Raising a lower bound one Pauli string at a time: 8 electrons in 8 orbitals of methylsodium with its C–H3, C–H4 and C–H5 bonds stretched to 2.30 Å

Methylsodium (CH₃Na, SMILES [Na]C), with its C–H3, C–H4 and C–H5 bonds stretched from 1.09 to 2.30 Å. We keep 8 electrons in 8 localized RHF/def2-SVP orbitals, and freeze the other 12. Filled in the mean field: 1 = s(C), 2 = σ(C–H3), 3 = σ(C–H4), 4 = σ(C–H5). Empty: 5 = sp(Na), 6 = σ*(C–H3), 7 = σ*(C–H4), 8 = σ*(C–H5).

We keep only the states in which each of the orbital pairs (2, 6), (3, 7) and (4, 8) holds one up and one down electron. Orbital 1 stays full. Orbital 5 stays empty. Each electron is then a qubit, which is 0 in the first orbital of its pair and 1 in the second. Qubits 1, 2 and 3 are the pairs' up electrons, and 4, 5 and 6 their down electrons. Leaving out states can only raise the energy, so a lower bound for these qubits is not one for the whole active space. In Pauli strings, with rounded coefficients in millihartree and without its constant or any very small terms, H is defined as the average of this sum and its image under the exchange of qubits 1 ↔ 4, 2 ↔ 5 and 3 ↔ 6:
204 X1 − 243 Z1 + 204 X2 − 243 Z2 + 204 X3 − 243 Z3 + 85 X1X2 − 33 X1Z2 − 33 Z1X2 + 13 Z1Z2 + 85 X1X3 − 33 X1Z3 − 33 Z1X3 + 13 Z1Z3 + 159 X1X4 − 64 X1Z4 + 14 Z1Z4 + 98 X1X5 − 37 X1Z5 − 37 Z1X5 + 15 Z1Z5 + 98 X1X6 − 37 X1Z6 − 37 Z1X6 + 15 Z1Z6 + 85 X2X3 − 33 X2Z3 − 33 Z2X3 + 13 Z2Z3 + 159 X2X5 − 64 X2Z5 + 14 Z2Z5 + 98 X2X6 − 37 X2Z6 − 37 Z2X6 + 15 Z2Z6 + 159 X3X6 − 64 X3Z6 + 14 Z3Z6

E₀ is the lowest eigenvalue of this H. Its energy is linear in the moments, the expectation values of Pauli strings. As H is real, we can take the state to be real, so that strings with an odd number of Y's have moment zero. We also average the state over the exchange, so that a string and its image have the same moment. Minimizing ⟨H⟩ over all values of the moments that meet a chosen set of necessary conditions is a semidefinite program, and gives a lower bound (the moment or sum-of-squares hierarchy, or bootstrap).

The conditions that we impose are:
- Box bounds: every moment is within ±1.
- The square O†O has ⟨O†O⟩ ≥ 0 for every real combination O of the operators in a chosen basis, so that their moment matrix ⟨A†B⟩ is positive semidefinite. The basis can hold 1 and any string on one or two qubits, times i if it has an odd number of Y's. Products follow from X² = Y² = Z² = 1, XY = iZ, YZ = iX and ZX = iY. A moment enters the program when it first appears in H or in a condition, so a larger basis can bring new unknowns. So we test a candidate on the known part of its matrix, leaving out the operators whose products with it are new moments.

This H is small enough to diagonalize, so we do that first. To make a trial state, we take the main kets of the exact lowest state, and optimize and round their amplitudes. This trial state, which we don't normalize, gives an upper bound. Its kets give the qubits in order, with Z = 1 on 0 and Z = −1 on 1.
ψ = 100|000000⟩ − 35|100100⟩ − 35|010010⟩ − 35|001001⟩ + 11|110110⟩ + 11|101101⟩ + 11|011011⟩ − 6|010100⟩ − 6|001100⟩ − 6|100010⟩ − 6|001010⟩ − 6|100001⟩ − 6|010001⟩ + 4|100000⟩ + 4|010000⟩ + 4|001000⟩ + 4|000100⟩ + 4|000010⟩ + 4|000001⟩ − 3|111111⟩ + 2|101110⟩ + 2|011110⟩ + 2|110101⟩ + 2|011101⟩ + 2|110011⟩ + 2|101011⟩ − |111110⟩ − |111101⟩ − |111011⟩ − |110111⟩ − |101111⟩ − |011111⟩
Its energy is U ≈ −784.906, and its correlation energy, counted from its first ket, is 182. By the gap we mean U minus the lower bound, and by a gain or loss a rise or fall of the lower bound. We also use E₀ to judge our progress and decide when to stop.

We start with these operators in the basis:
Basis: 1, X1, iY1, Z1, X2, iY2, Z2, X3, iY3, Z3, X4, iY4, Z4, X5, iY5, Z5, X6, iY6, Z6
The bound is then −828.3.

At each step we look for single operators or small groups that would rule out the current minimizer, and shortlist them, mainly by cheap estimates that use ψ. We try each candidate by solving again, and keep the one that raises the bound most per operator. Those that we show or work through are picked afterwards: the winner, and a sample that favours large gains and violations. Choices are made before rounding, and ties or very near ties are broken arbitrarily. Gains, losses and computed bounds follow from the rounded gaps, so a very small gain or loss shows as zero. Moments, matrix entries, weights and other diagnostics are each rounded from unrounded values, so they can disagree in the last digits, or show as zero when small. Numbers are computed in floating point unless they are called proved. Proved bounds are rounded outwards, and the windows between them come from the printed numbers, as do percentages. By the minimizer we mean the optimal moments, taken near their analytic centre if they aren't unique.

If a square averages to −v at the minimizer, forcing it up to zero should raise the bound by about kv²/2, where k is its stiffness. A new operator often gains more than that, since it allows other squares too. One extra solve gives the stiffness of every square: 1/k = gᵀ(∇²Φ)⁻¹g, where g is the gradient of that average with respect to the independent moments, and Φ = −μ Σ log det is the interior-point solver's barrier, summed over the blocks and scalar inequalities, at the central path's point with μ = gap/200.

Step 1. The gap is 43.4. We try 30 candidates, and show 11.
(a) The minimizer has ⟨Z1Z4⟩ = −0.11 (0.97 in ψ), ⟨Z1⟩ = 0.67, ⟨X1X4⟩ = −0.72 and ⟨Y1Y4⟩ = 0.66. For O = Z1 + Z4 + iX1Y4 − 0.9,
⟨O†O⟩ = 3.81 + 2⟨Z1Z4⟩ − 2⟨Y1Y4⟩ − 3.6⟨Z1⟩ + 2⟨X1X4⟩ = 3.81 − 0.22 − 1.32 − 2.41 − 1.44 = −1.58, against 0.54 in ψ.
Adding iX1Y4 would bring in 4 new moments, and give the enlarged matrix the lowest eigenvalue −0.50, whose eigenvector's square has stiffness 140, which suggests a gain of 18. It gains 12.0.
(b) The minimizer has ⟨Z1Z3⟩ = 1.00 (0.60 in ψ) and ⟨X3X6⟩ = −0.72. For O = Z3 − 0.8 Z1 + 0.6 iY3X6,
⟨O†O⟩ = 2 − 1.6⟨Z1Z3⟩ + 1.2⟨X3X6⟩ = 2.00 − 1.60 − 0.86 = −0.46, against 0.32 in ψ.
Adding iY3X6 would bring in 4 new moments, and give eigenvalue −0.50 and stiffness 140, so we expect 18. It gains 12.0.
Gains from other candidates: X1X4 → 10.2; X1X4, iX1Y4 and Z1Z4 → 12.6; iY1X4 → 12.0; iX2Y5 → 12.0; iY2X5 → 12.0; Z2X5 → 10.0; Z2Z6 → 0.8; iX3Y6 → 12.0; Z3X6 → 10.0.
We keep iX1Y4.

The dual solution is a certificate: it writes ⟨H⟩ as the bound plus nonnegative terms, such as weighted squares. A term's slack is its value in ψ, so the slacks add up to the gap and show where the bound, or ψ, falls short. In a tight certificate, an operator's square can therefore have a large weight only if the operator nearly annihilates ψ. A certificate's split into squares isn't unique, so squares that we quote in different places can come from different splits.

Step 2. The gap is 31.4. We try 30 candidates, and show 13.
(a) The minimizer has ⟨Z2Z5⟩ = −0.09 (0.97 in ψ), ⟨Z2⟩ = 0.67, ⟨X2X5⟩ = −0.71 and ⟨Y2Y5⟩ = 0.66. For O = Z2 + Z5 + iX2Y5 − 0.9,
⟨O†O⟩ = 3.81 + 2⟨Z2Z5⟩ − 2⟨Y2Y5⟩ − 3.6⟨Z2⟩ + 2⟨X2X5⟩ = 3.81 − 0.18 − 1.32 − 2.41 − 1.42 = −1.52, against 0.54 in ψ.
Adding iX2Y5 would bring in 5 new moments, and give eigenvalue −0.48 and stiffness 160, so we expect 18. It gains 11.5.
(b) The minimizer has ⟨Z2Z3⟩ = 1.00 (0.60 in ψ). For O = Z2 − 0.8 Z3 + 0.6 iY2X5,
⟨O†O⟩ = 2 − 1.6⟨Z2Z3⟩ + 1.2⟨X2X5⟩ = 2.00 − 1.60 − 0.85 = −0.45, against 0.32 in ψ.
Adding iY2X5 would bring in 5 new moments, and give eigenvalue −0.48 and stiffness 160, so we expect 18. It gains 11.5.
Gains from other candidates: X1Z2 → 1.1; X1X4 → 0.5; X2X5 → 10.4; X2Z5 → 9.8; Y2Y5 → 6.7; iY2Z5 → 8.5; iZ2Y5 → 8.5; X3X6 → 10.4; iY3X6 → 11.5; Z3X6 and iZ3Y6 → 12.1; Z3Z6 → 3.9.
We keep iX2Y5. The new certificate has iX2Y5 in the square of X2 + 0.69 X5 − 0.48 Z5 − 0.35 iX2Y5 + 0.67 + …, with weight 89, and its cross terms with iX2Y5 supply 30 of the coefficient 159 of ⟨X2X5⟩ in ⟨H⟩.

Step 3. The gap is 19.87. We try 30 candidates, and show 6.
The minimizer has ⟨Z3Z6⟩ = −0.08 (0.97 in ψ), ⟨Z3⟩ = 0.68, ⟨X3X6⟩ = −0.70 and ⟨Y3Y6⟩ = 0.65. For O = X3 + iY3 − iY6 − X3Z6,
⟨O†O⟩ = 4 − 4⟨Z3⟩ − 2⟨Y3Y6⟩ + 2⟨Z3Z6⟩ + 2⟨X3X6⟩ = 4.00 − 2.72 − 1.30 − 0.16 − 1.40 = −1.58, against 0.42 in ψ.
Adding X3Z6 would bring in 8 new moments, and give eigenvalue −0.41 and stiffness 230, so we expect 19. It gains 9.59.
Other candidates:
add | lowest eigenvector of the enlarged matrix | eigenvalue −v | eigenvector's square in ψ | k | kv²/2 | gain
X3X6 | 0.4 X3X6 − 0.4 Z3 − 0.4 Z6 + 0.7 + … | −0.22 | 0.084 | 1900 | 46 | 10.74
iX3Y6 | 0.6 Z6 + 0.5 Z3 + 0.5 iX3Y6 − 0.3 + … | −0.46 | 0.13 | 160 | 17 | 11.14
X3Z6, iY3Z6 | 0.5 X3 − 0.5 X3Z6 + 0.5 iY3 − 0.5 iY3Z6 + … | −0.80 | 0.019 | 140 | 45 | 12.39
iY3X6 | 0.6 Z3 + 0.5 Z6 + 0.5 iY3X6 − 0.3 + … | −0.46 | 0.13 | 160 | 17 | 11.14
Z3X6 | 0.5 Z3X6 − 0.5 iY6 + 0.5 iY3 − 0.5 X6 + … | −0.41 | 0.12 | 230 | 19 | 9.59
We keep iX3Y6. The new certificate has iX3Y6 in the square of X3 + 0.68 X6 − 0.46 Z6 − 0.35 iX3Y6 + 0.63 + …, with weight 90, and its cross terms with iX3Y6 supply 29 of the coefficient 159 of ⟨X3X6⟩ in ⟨H⟩.

Step 4. The gap is 8.73. We try 30 candidates, and show 6.
Terms with most slack, taking at most one from each block: the square of X1 + X2 + X3 + 1.55 + … with weight 44 has 3.4.
add | eigenvector | −v | in ψ | k | kv²/2 | gain
iZ1Y4 | 0.5 iZ1Y4 + 0.5 X4 − 0.4 X1 − 0.3 iY1 + … | −0.073 | 0.085 | 430 | 1.1 | 1.00
Z1X5, iZ1Y5 | 0.5 X5 − 0.5 Z1X5 + 0.5 iY5 − 0.5 iZ1Y5 + … | −0.16 | 0.076 | 20 | 0.26 | 0.36
X1X6 | 0.4 Z1 − 0.3 X6 − 0.2 X1X6 − 0.6 + … | −0.039 | 0.076 | 840 | 0.64 | 0.75
Z2X4, iZ2Y4 | 0.5 X4 − 0.5 Z2X4 + 0.5 iY4 − 0.5 iZ2Y4 + … | −0.16 | 0.076 | 20 | 0.26 | 0.36
iY2Z5 | 0.5 iY2Z5 + 0.5 X2 − 0.4 X5 − 0.3 iY5 + … | −0.073 | 0.086 | 420 | 1.1 | 0.99
iY3Z6 | 0.5 iY3Z6 + 0.5 X3 − 0.4 X6 − 0.3 iY6 + … | −0.073 | 0.086 | 420 | 1.1 | 0.99
We keep iZ1Y4. The new certificate has iZ1Y4 in the square of X1 − 0.76 iZ1Y4 + 0.74 iY1 + 0.39 Z4 + …, with weight 7.1.

Step 5. The gap is 7.73. We try 30 candidates, and show 9.
add | eigenvector | −v | in ψ | k | kv²/2 | gain
X1X4 | 0.5 X1X4 + 0.5 X4 + 0.4 X1 + 0.4 + … | −0.062 | 0.011 | 230 | 0.44 | 1.08
iZ2Y5 | 0.5 iZ2Y5 + 0.5 X5 − 0.4 X2 − 0.3 iY2 + … | −0.063 | 0.076 | 460 | 0.91 | 0.84
X2X6 | 0.5 Z2 − 0.3 X6 − 0.2 X2X6 − 0.6 + … | −0.038 | 0.069 | 620 | 0.45 | 0.63
iX2Y6 | 0.6 Z6 + 0.4 Z2 − 0.4 Z3 + 0.3 iX2Y6 + … | −0.065 | 0.070 | 210 | 0.44 | 0.64
X2Z6, iY2Z6 | 0.5 X2Z6 − 0.5 X2 − 0.5 iY2 + 0.5 iY2Z6 + … | −0.17 | 0.073 | 22 | 0.32 | 0.39
Z2X6, iZ2Y6 | 0.5 X6 − 0.5 Z2X6 + 0.5 iY6 − 0.5 iZ2Y6 + … | −0.17 | 0.072 | 22 | 0.32 | 0.31
iY3X4 | 0.5 Z3 + 0.5 Z4 + 0.3 iY3X4 − 0.4 + … | −0.049 | 0.055 | 250 | 0.30 | 0.47
X3Z5, iY3Z5 | 0.5 X3Z5 − 0.5 X3 − 0.5 iY3 + 0.5 iY3Z5 + … | −0.17 | 0.073 | 22 | 0.32 | 0.39
iZ3Y6 | 0.5 iZ3Y6 + 0.5 X6 − 0.4 X3 − 0.3 iY3 + … | −0.063 | 0.076 | 460 | 0.91 | 0.84
We keep X1X4.

Step 6. The gap is 6.65. We try 29 candidates, and show 7.
add | eigenvector | −v | in ψ | k | kv²/2 | gain
iX1Y2 | 0.5 iX1Y4 + 0.4 X1X4 + 0.4 Z2 − 0.2 iX1Y2 + … | −0.023 | 0.035 | 590 | 0.16 | 0.47
X1Z4 | 0.6 iY4 + 0.5 X4 + 0.4 X1Z4 + 0.3 X1 + … | −0.0050 | 0.0039 | 21000 | 0.26 | 0.34
Z1X4 | 0.5 iY1 + 0.5 Z1X4 + 0.4 X1 − 0.3 iX1Y4 + … | −0.010 | 0.0039 | 13000 | 0.65 | 0.71
iZ2Y5 | 0.5 iZ2Y5 + 0.5 X5 − 0.4 X2 − 0.3 iY2 + … | −0.051 | 0.064 | 510 | 0.66 | 0.61
iY2X6 | 0.6 Z6 + 0.6 Z2 + 0.3 iY2X6 − 0.3 Z5 + … | −0.087 | 0.062 | 130 | 0.49 | 0.79
iX3Y5, iX5Y6, iY5X6 | 0.5 Z5 + 0.5 Z3 − 0.4 Z2 − 0.4 Z6 + … | −0.11 | 0.057 | 180 | 1.1 | 1.00
iY3X5 | 0.6 Z5 + 0.6 Z3 + 0.3 iY3X5 − 0.3 Z6 + … | −0.087 | 0.062 | 130 | 0.49 | 0.79
We keep iY2X6.

Step 7. The gap is 5.86. We try 29 candidates, and show 10.
Terms with most slack: the square of X3 + 0.95 X2 + 0.83 X5 + 1.39 + … with weight 50 has 2.7.
add | eigenvector | −v | in ψ | k | kv²/2 | gain
iX1Y2 | 0.6 Z2 + 0.4 iX1Y4 + 0.4 X1X4 − 0.2 iX1Y2 + … | −0.026 | 0.029 | 650 | 0.22 | 0.44
Z1X4 | 0.5 Z1X4 + 0.5 iY1 + 0.4 X1 + 0.3 iZ1Y4 + … | −0.010 | 0.0038 | 14000 | 0.70 | 0.71
iY2X3, Y2Y3 | 0.5 iY2X3 − 0.4 iY5 − 0.4 X5 − 0.4 Y2Y3 + … | −0.055 | 0.016 | 56 | 0.08 | 0.59
iY2X4 | 0.6 Z2 + 0.3 Z4 + 0.2 iY2X4 − 0.3 + … | −0.038 | 0.031 | 490 | 0.35 | 0.46
Y2Y5 | 0.5 X6 + 0.5 X3 − 0.4 Y2Y5 + 0.4 iX2Y5 + … | −0.048 | 0.012 | 45 | 0.05 | 0.17
iY2Z5, iZ2Y5, iY3X5 | 0.5 X2 − 0.4 X5 − 0.3 iZ2Y5 + 0.3 iY2 + … | −0.053 | 0.046 | 310 | 0.44 | 0.51
Z2X5 | 0.6 iY2 + 0.6 X2 + 0.4 Z2X5 − 0.2 Z5 + … | −0.0063 | 0.0074 | 6400 | 0.13 | 0.17
iY3X4 | 0.5 Z4 + 0.5 Z3 + 0.2 iY3X4 − 0.4 + … | −0.026 | 0.030 | 430 | 0.15 | 0.32
iY3X5 | 0.5 Z3 + 0.4 iY2 − 0.3 iY5 + 0.2 iY3X5 + … | −0.021 | 0.037 | 440 | 0.10 | 0.19
Z3X6 | 0.7 iY3 + 0.5 X3 + 0.4 Z3X6 − 0.1 Z6 + … | −0.0065 | 0.011 | 4400 | 0.09 | 0.12
We keep Z1X4.

Step 8. The gap is 5.15. We try 29 candidates, and show 8.
add | eigenvector | −v | in ψ | k | kv²/2 | gain
iX1Y6 | 0.6 Z6 − 0.3 Z3 + 0.2 iX1Y6 − 0.3 + … | −0.022 | 0.021 | 530 | 0.13 | 0.27
iX2Y3 | 0.5 Z3 − 0.5 X5 − 0.5 iY5 − 0.2 iX2Y3 + … | −0.015 | 0.036 | 630 | 0.07 | 0.46
iY2X3 | 0.5 X6 − 0.4 Z2 + 0.4 iY6 + 0.2 iY2X3 + … | −0.013 | 0.033 | 1000 | 0.08 | 0.54
Y2Y5 | 0.5 X6 + 0.5 X3 − 0.4 Y2Y5 + 0.4 iX2Y5 + … | −0.049 | 0.012 | 45 | 0.05 | 0.20
iX2Y6 | 0.5 iY5 − 0.4 iY2 + 0.3 Z6 + 0.3 iX2Y6 + … | −0.034 | 0.055 | 160 | 0.09 | 0.15
Z2X6 | 0.5 iY2 + 0.5 Z2 + 0.3 Z2X6 − 0.3 + … | −0.023 | 0.048 | 270 | 0.07 | 0.07
iX3Y5 | 0.6 Z5 + 0.3 iY6 − 0.3 iY1 + 0.2 iX3Y5 + … | −0.0094 | 0.031 | 2000 | 0.09 | 0.08
iZ3Y6 | 0.5 iZ3Y6 + 0.4 X6 − 0.4 iY3 − 0.4 X3 + … | −0.028 | 0.041 | 790 | 0.31 | 0.33
We keep iY2X3.

Step 9. The gap is 4.61. We try 31 candidates, and show 9.
add | eigenvector | −v | in ψ | k | kv²/2 | gain
iX1Y2, iX1Y3, iY1X3 | 0.5 Z3 + 0.4 Z4 − 0.4 Z6 − 0.4 Z1 + … | −0.038 | 0.016 | 220 | 0.16 | 0.72
iX1Y3, iY1X3, iX1Y5 | 0.4 Z3 − 0.4 Z1 + 0.4 Z4 − 0.4 Z6 + … | −0.040 | 0.017 | 200 | 0.16 | 0.58
iY1X3 | 0.5 X6 + 0.4 X3 − 0.4 Z6 + 0.1 iY1X3 + … | −0.0051 | 0.0094 | 2700 | 0.04 | 0.28
iX2Y3 | 0.5 Z3 − 0.4 Z2 + 0.3 iY2X3 − 0.3 iX2Y3 + … | −0.028 | 0.024 | 170 | 0.07 | 0.17
X2Z5 | 0.5 X2Z5 + 0.4 iY5 + 0.4 Z5 − 0.4 X2 + … | −0.014 | 0.0081 | 830 | 0.08 | 0.11
Y2Y6 | 0.5 iY2X6 − 0.5 iY5 − 0.4 X5 − 0.4 Y2Y6 + … | −0.027 | 0.014 | 49 | 0.02 | 0.02
X3X6 | 0.5 X6 + 0.5 X3X6 + 0.4 X3 + 0.4 + … | −0.021 | 0.0033 | 570 | 0.13 | 0.21
iY3Z6 | 0.5 iY3Z6 + 0.5 X3 − 0.4 iY6 − 0.4 X6 + … | −0.024 | 0.030 | 900 | 0.26 | 0.26
iZ3Y6 | 0.5 iZ3Y6 + 0.4 X6 − 0.4 iY3 − 0.3 X3 + … | −0.027 | 0.029 | 940 | 0.34 | 0.30
We keep iZ3Y6.

Step 10. The gap is 4.31. We try 29 candidates, and show 6.
Terms with most slack: the square of X2 + 0.93 X3 + 0.81 X5 + 1.32 + … with weight 55 has 2.0.
add | eigenvector | −v | in ψ | k | kv²/2 | gain
iY1X3 | 0.5 X6 − 0.4 Z6 + 0.1 iY1X3 + 0.3 + … | −0.0049 | 0.010 | 2200 | 0.03 | 0.28
Y2Y3 | 0.5 iY2X3 − 0.4 X5 − 0.4 iY5 − 0.4 Y2Y3 + … | −0.019 | 0.011 | 89 | 0.02 | 0.04
X2Z4, iY2Z4 | 0.5 X2 − 0.5 X2Z4 + 0.4 iY2 − 0.4 iY2Z4 + … | −0.060 | 0.029 | 57 | 0.10 | 0.10
iY2X4 | 0.6 Z2 + 0.4 Z4 + 0.2 iY2X4 − 0.4 + … | −0.034 | 0.025 | 320 | 0.18 | 0.21
X2Z5 | 0.6 iY5 + 0.4 X2Z5 + 0.3 Z5 − 0.3 X2 + … | −0.011 | 0.011 | 1100 | 0.07 | 0.14
X3X6 | 0.5 X6 + 0.5 X3X6 + 0.4 X3 + 0.4 + … | −0.028 | 0.0031 | 600 | 0.24 | 0.30
We keep X3X6. The new certificate has X3X6 in the square of X6 + 0.58 iY6 + 0.45 X3X6 + 0.72 + …, with weight 12.

Step 11. The gap is 4.01. We try 29 candidates, and show 6.
add | eigenvector | −v | in ψ | k | kv²/2 | gain
iY1X3 | 0.5 iX3Y6 + 0.5 X3X6 + 0.4 Z6 − 0.2 iY1X3 + … | −0.022 | 0.013 | 550 | 0.13 | 0.39
iX1Y5 | 0.6 Z5 − 0.4 Z2 + 0.3 Z1 + 0.2 iX1Y5 + … | −0.029 | 0.028 | 340 | 0.14 | 0.24
iY1X5 | 0.6 Z5 + 0.5 Z1 + 0.2 iY1X5 − 0.3 + … | −0.031 | 0.026 | 220 | 0.11 | 0.19
iX2Y4 | 0.5 Z2 + 0.5 Z4 − 0.3 Z5 + 0.2 iX2Y4 + … | −0.027 | 0.031 | 260 | 0.09 | 0.11
iY2X4 | 0.6 Z2 + 0.4 Z4 − 0.3 Z5 + 0.2 iY2X4 + … | −0.041 | 0.024 | 270 | 0.23 | 0.28
Z2X5 | 0.7 iY2 + 0.5 X2 + 0.4 Z2X5 − 0.3 Z5 + … | −0.0051 | 0.0059 | 8100 | 0.11 | 0.18
We keep iY1X3.

In tables, O combines the new operators, and perhaps some already in the basis, so that its square has a negative average at the minimizer.

Steps 12 to 18, showing only what we keep:
step | gap | add | O | ⟨O†O⟩ | in ψ | gain
12 | 3.62 | iY2X4 | Z2 − 0.9 Z5 − 0.5 Z1 + 0.5 Z4 + 0.3 iY2X4 + 0.2 iY2X6 | −0.045 | 0.10 | 0.39
13 | 3.23 | iY1X2 | (no short one found with round coefficients and a sizeable violation) | – | – | 0.31
14 | 2.921 | iX3Y5 | (no short one found with round coefficients and a sizeable violation) | – | – | 0.195
15 | 2.726 | iX3Y4 | (no short one found with round coefficients and a sizeable violation) | – | – | 0.220
16 | 2.506 | X2X5 | X5 + X2X5 + 0.8 iY5 + 0.8 iX2Y5 + 0.6 X2 + 0.6 | −0.032 | 0.031 | 0.196
17 | 2.310 | Z3X6 | (no short one found with round coefficients and a sizeable violation) | – | – | 0.176
18 | 2.134 | iY1Z3 | (no short one found with round coefficients and a sizeable violation) | – | – | 0.101

With 18 operators added, the bound is −786.939 and the gap is 2.033. We stop here to keep the program small.

Putting every allowed operator into the basis would leave a gap of 0.951.

A cheaper search takes the candidate with the highest score per operator at each step, without trying the others. Let −v be the lowest eigenvalue that the candidate's block would have at the minimizer, and s the average in ψ of that eigenvector's square. From the same start, each score picks up to 13 operators, and stops sooner if it finds no candidate that fits. These are its picks, and the gap after each:
By the violation v: iX1Y4 → 31.4; iX2Y5 → 19.87; iX3Y6 → 8.73; X1Z5 and iY1Z5 → 8.36; X2X5 → 7.44; iY1X6 → 6.66; Y1Y4 → 6.50; iY3X5 → 6.01; X1X6 → 5.79; X4X6 → 5.13; iY1X5 → 4.55; iX4Y6 → 4.36.
By the relative violation v/(v + s): Z1Z5 → 42.6; Z1Z6 → 42.4; Z2Z6 → 41.8; Z1X4 → 31.8; X1X4 → 30.5; Z4Z5 → 30.2; Z4Z6 → 29.80; iY2X5 → 18.58; iY3X6 → 7.22; X2X5 → 6.98; X3X6 → 6.89; Z1Z4 → 6.46; iX1Y6 → 6.20.
By their product v²/(v + s): X1Z4 and iY1Z4 → 31.2; X2Z5 and iY2Z5 → 23.50; X3Z6 and iY3Z6 → 14.82; Z1Z5 → 14.57; Z1Z6 → 13.46; Z2Z6 → 10.03; iX1Y4 → 7.40; Z2X4 → 7.32; Z2Z5 → 7.06; iX2Y5 → 5.46.
By the estimate kv²/2, capped at gap × v/(v + s): X1X4 → 33.2; iX2Y5 → 21.01; iX3Y6 → 9.13; iY1Z4 → 7.14; iZ2Y5 → 6.59; Z1X4 → 5.93; iZ3Y6 → 5.47; iX1Y4 → 5.10; iY2X6 → 4.75; X3X6 → 4.39; X2X5 → 4.17; iY1X2 → 3.81; iY1X3 → 3.46.
The search above left 2.921 after 13 operators.

The sum-of-squares certificate for the conditions that we chose, rounded to rational numbers and verified in exact arithmetic, proves E₀ ≥ −786.940. These are some of its main squares:
weight | operator | slack
63 | X3 + 0.68 iY3 + 0.64 X6 + 1.08 + … | 0.55
56 | X2 + 0.89 X5 + 0.53 iY2 + 0.84 + … | 0.58
37 | Z1X4 + 0.78 iY1 + 0.65 iZ1Y4 − 0.51 iX1Y4 + … | 0.15
22 | X1 + 0.7 X4 + 0.58 iY1 + 0.54 + … | 0.16
13 | iX3Y6 + 0.78 X3X6 + 0.63 Z6 − 0.43 Z3X6 + … | 0.15
12 | Z4 − 0.71 X4 − 0.49 iY4 − 0.81 + … | 0.27
To see why X3 and iY3 go together, note that X3|000000⟩ = −iY3|000000⟩. So this ket of ψ is annihilated by X3 + iY3. Its square averages to 0.44 in ψ, against 1.0 for X3 alone.
Note that Z1X4|000000⟩ = −iZ1Y4|000000⟩. So this ket of ψ is annihilated by Z1X4 + iZ1Y4. Its square averages to 0.44 in ψ, against 1.0 for Z1X4 alone.
Note that X1|000000⟩ = −iY1|000000⟩. So this ket of ψ is annihilated by X1 + iY1. Its square averages to 0.44 in ψ, against 1.0 for X1 alone.

With the trial state, we have proved −786.940 ≤ E₀ ≤ −784.905, a window of 2.035, or 1.1% of ψ's correlation energy. Our earlier diagonalization gave E₀ ≈ −785.857, so the lower bound is off by 1.083 and the upper by 0.952.